Saturation field of competing exchange on a modulated checkerboard lattice, J = (−2, 1, 0.6, 0.4)

Spins 1/2 sit on an infinite checkerboard lattice with a periodic pattern of couplings. Its 2D cell has eight sites (A1 to A8), and A4(0,1) is A4 shifted by (0,1) cells. Each cell's 24 bonds form four symmetry classes:
class 1, J₁ = −2: A1–A4(0,1), A2–A5, A3–A6(0,1), A7–A8 (making dimers)
class 2, J₂ = 1: A1–A5, A1–A7(−1,1), A2–A3, A2–A4, A3–A8, A4–A8, A5–A6(−1,1), A6–A7 (making squares)
class 3, J₃ = 0.6: A1–A3, A2–A7(−1,0), A4–A6, A5–A8(−1,0) (making dimers)
class 4, J₄ = 0.4: A1–A2, A1–A2(0,1), A3–A5, A3–A5(1,0), A4–A7, A4–A7(−1,0), A6–A8, A6–A8(0,−1) (making chains)
H = Σ J Sᵢ·Sⱼ − h Σ Sᶻᵢ counts each bond once, with ħ = 1. Bound h*, the least h at which the fully polarized state is a ground state.

Bounds are rounded outwards (lower ones down, upper ones up), and a tiny safety margin can shift even round values. Gaps come from the printed bounds.

Let p₁, p₂, p₃, p₄ average the singlet projector Π = 1/4 − S·S by class, and n average ν = 1/2 − Sᶻ. A cell's energy exceeds the polarized state's by 8p₁ − 8p₂ − 2.4 p₃ − 3.2 p₄ + 8hn. Since 0 ≤ Πᵢⱼ ≤ νᵢ + νⱼ, and the antiferromagnetic couplings sum to 3.4 at A1, h* ≤ 3.4.

Give a magnon, or one flipped spin, the amplitudes u = 1, −1, 1, 1, −1, 1, −1, −1 on A1, A2, A3, A4, A5, A6, A7, A8 in every cell. A bond's Π is then (Δu)²/2, and by class Σ(Δu)² is 0, 8 × 2² = 32, 0 and 8 × 2² = 32. So h* ≥ (32 + 0.4 × 32)/(2 × 8) = 14/5 = 2.8.

A search for compact bound states of two, three or four magnons found none that beats one magnon.

Spread the coefficients of 8p₁ − 8p₂ − 2.4 p₃ − 3.2 p₄ + 8hn over a cluster to make an operator W, perhaps with added terms whose weights cancel over equivalent places. If W ≥ 0, then summing its symmetry copies shows that no state lies below the polarized one, so h* ≤ h. Here is one of 12 clusters tried with tuned weights, the best trade-off of bound and simplicity in its size range:
I, a tetrahedron with two of its twelve neighbours: A1, A2, A3, A5, A1(0,−1), A3(−1,0)
The table has the best h at which a search by Newton's method certified each, to 0.001, with the number of free weights in brackets.
cluster | sites | equal weights | tuned weights | added pair terms | added three-site terms | gap relative to 2.800 | seconds
I | 6 | 3.788 | 2.801 (3) | 2.801 (5) | none free | 0.036% | 0.8

At h = 2.81, number the sites of I from 1 to 6 and share out these weights evenly:
Π, class 1, total 8: 8 over 2–4
Π, class 2, total −8: −8 over 1–4, 2–3
Π, class 3, total −2.4: −2.4 over 1–3
Π, class 4, total −3.2: −2.4 over 1–2, 3–4; −0.8 over 2–5, 4–6
ν, total 22.48: 10.48 over 1, 3; 11.2 over 2, 4; 0.8 over 5, 6
With 1 to 6 flipped spins, W's lowest levels are 0.013, 0.22, 0.45, 3.1, 12, 22. Interval Cholesky factorization proves W ≥ 0.012 outside the polarized state, where it vanishes, so h* ≤ 2.81. The table's 2.801 comes from a separate certificate at that h, with the weights tuned to seven decimals.

The best upper bound is the table's entry for I with tuned weights, whose certificate isn't printed. So 2.800 ≤ h* ≤ 2.801. The two sides are only 0.001 apart.